The order of the levels of a rounded cone

In the continuum in three dimensions, H = −∇² + V(r) (ħ = 1, mass ½), with V(r) = 0.2√(1 + r²). A level's label starts with its number of radial nodes plus one. In what order do the lowest levels come, and how short a proof does each step have?

Bounds are rounded outwards (lower ones down, upper ones up), and each staircase's heights away from the curve that it bounds, sometimes with an extra margin. Gaps between levels come from the printed numbers.

At a fixed energy ε, the reduced radial function obeys w″ = Qw, with Q = ℓ(ℓ + 1)/r² + (V − ε). By Sturm's theorem its zeros count the sector's levels below ε, and raising Q can only remove zeros. So a staircase above Q can prove that one level is below ε, and a staircase below Q that the next is above. The table lists consecutive levels from a validated integration, with the running number of states, not counting spin. It then gives the uncertified kinetic energy, the gap to the next level, between the middles of their intervals and relative to the lower one's kinetic energy, a separating ε, and the fewest steps found for the two staircases, with at most 60 each and round radii.

level | E between | states | ⟨T⟩ | gap | ε | steps
1s | 0.8426 and 0.8427 | 1 | 0.255 | 132% | 1 | 5 + 2
1p | 1.1782 and 1.1783 | 4 | 0.374 | 67% | 1.3 | 9 + 6
2s | 1.4279 and 1.4280 | 5 | 0.458 | 10% | 1.45 | 48 + 23
1d | 1.4750 and 1.4751 | 10 | 0.477 | 46% | 1.58 | 9 + 8
2p | 1.6934 and 1.6935 | 13 | 0.550 | 9.5% | 1.72 | 50 + 20
1f | 1.7457 and 1.7458 | 20 | 0.570 | 29% | 1.83 | 10 + 12
3s | 1.9121 and 1.9122 | 21 | 0.622 | 5.2% | – | none found
2d | 1.9442 and 1.9443 | 26 | 0.636 | 8.4% | 1.98 | 35 + 28
1g | 1.9975 and 1.9976 | 35 | 0.655 | – | – | –

Three of these pairs of staircases are written out below. On a step of height ±k², let a be k times its length. Then y = w′/w becomes k(y + k tanh a)/(k + y tanh a) for +k², and k(y − k tan a)/(k + y tan a) for −k². w starts at zero, and the last step adds a zero if it's entered with y < −k. A wall is an infinitely high step, which starts w at zero or ends the count. Each row gives the radius where a step ends, its height (proved in interval arithmetic), a, the new y and the zeros so far. The proof itself uses unrounded a and y.

For 1p < 1.3, Q = 2/r² − 1.3 + 0.2√(1 + r²), and a staircase above Q must give at least one zero:
r | height | a | y | zeros
0.76 | wall | – | ∞ | 0
1.4 | 2.414 | 0.9944 | 2.046 | 0
2.05 | 0.065 | 0.1657 | 0.9009 | 0
3.9 | −0.363 | 1.115 | −0.08079 | 0
4.6 | −0.263 | 0.3590 | −0.2904 | 0
5.4 | −0.133 | 0.2918 | −0.5256 | 0
6.6 | 0.081 | 0.3415 | −1.100 | 0
9.7 | 0.672 | 2.541 | 0.8925 | 1
∞ | wall | – | – | 1

For 2s > 1.3, Q = 0.2√(1 + r²) − 1.3, and a staircase below Q must give at most one zero:
r | height | a | y | zeros
1.5 | −1.11 | 1.580 | −0.01006 | 0
3.8 | −0.94 | 2.230 | 1.225 | 1
4.8 | −0.52 | 0.7211 | 0.2371 | 1
5.9 | −0.32 | 0.6223 | −0.1297 | 1
7.3 | −0.11 | 0.4643 | −0.3679 | 1
∞ | 0.17 | – | k ≈ 0.4123 | 1

For 1d < 1.58, Q = 6/r² − 1.58 + 0.2√(1 + r²), and a staircase above Q must give at least one zero:
r | height | a | y | zeros
1.5 | wall | – | ∞ | 0
2.4 | 1.448 | 1.083 | 1.515 | 0
3.2 | −0.018 | 0.1073 | 0.6769 | 0
5 | −0.32 | 1.018 | −0.08177 | 0
5.8 | −0.224 | 0.3786 | −0.2900 | 0
6.7 | −0.091 | 0.2715 | −0.5106 | 0
8 | 0.127 | 0.4633 | −0.9379 | 0
11.5 | 0.775 | 3.081 | 1.006 | 1
∞ | wall | – | – | 1

For 2p > 1.58, Q = 2/r² − 1.58 + 0.2√(1 + r²), and a staircase below Q must give at most one zero:
r | height | a | y | zeros
0.95 | 0.911 | 0.9067 | 1.326 | 0
1.55 | −0.379 | 0.3694 | 0.5932 | 0
5.1 | −0.731 | 3.035 | 0.7393 | 1
6 | −0.464 | 0.6131 | 0.1475 | 1
6.8 | −0.308 | 0.4440 | −0.1034 | 1
7.7 | −0.163 | 0.3634 | −0.2846 | 1
9 | 0.006 | 0.1007 | −0.4386 | 1
∞ | 0.255 | – | k ≈ 0.5050 | 1

For 1f < 1.83, Q = 12/r² − 1.83 + 0.2√(1 + r²), and a staircase above Q must give at least one zero:
r | height | a | y | zeros
1.9 | wall | – | ∞ | 0
2.8 | 1.924 | 1.248 | 1.636 | 0
3.5 | 0.296 | 0.3808 | 0.8762 | 0
4.1 | −0.122 | 0.2096 | 0.5229 | 0
6.1 | −0.271 | 1.041 | −0.1349 | 0
6.9 | −0.183 | 0.3422 | −0.3236 | 0
7.8 | −0.059 | 0.2186 | −0.5363 | 0
9.1 | 0.146 | 0.4967 | −1.016 | 0
12.5 | 0.755 | 2.954 | 0.9314 | 1
∞ | wall | – | – | 1

For 3s > 1.83, Q = 0.2√(1 + r²) − 1.83, and a staircase below Q must give at most two zeros:
r | height | a | y | zeros
1.2 | −1.64 | 1.537 | 0.04362 | 0
3.1 | −1.52 | 2.342 | 1.360 | 1
3.9 | −1.18 | 0.8690 | 0.03031 | 1
5.9 | −1.03 | 2.030 | 2.218 | 2
6.5 | −0.64 | 0.4800 | 0.7373 | 2
7.1 | −0.52 | 0.4327 | 0.2746 | 2
7.6 | −0.4 | 0.3162 | 0.05923 | 2
8.2 | −0.3 | 0.3286 | −0.1230 | 2
8.8 | −0.18 | 0.2546 | −0.2524 | 2
9.5 | −0.06 | 0.1715 | −0.3589 | 2
11 | 0.08 | 0.4243 | −0.4995 | 2
∞ | 0.37 | – | k ≈ 0.6083 | 2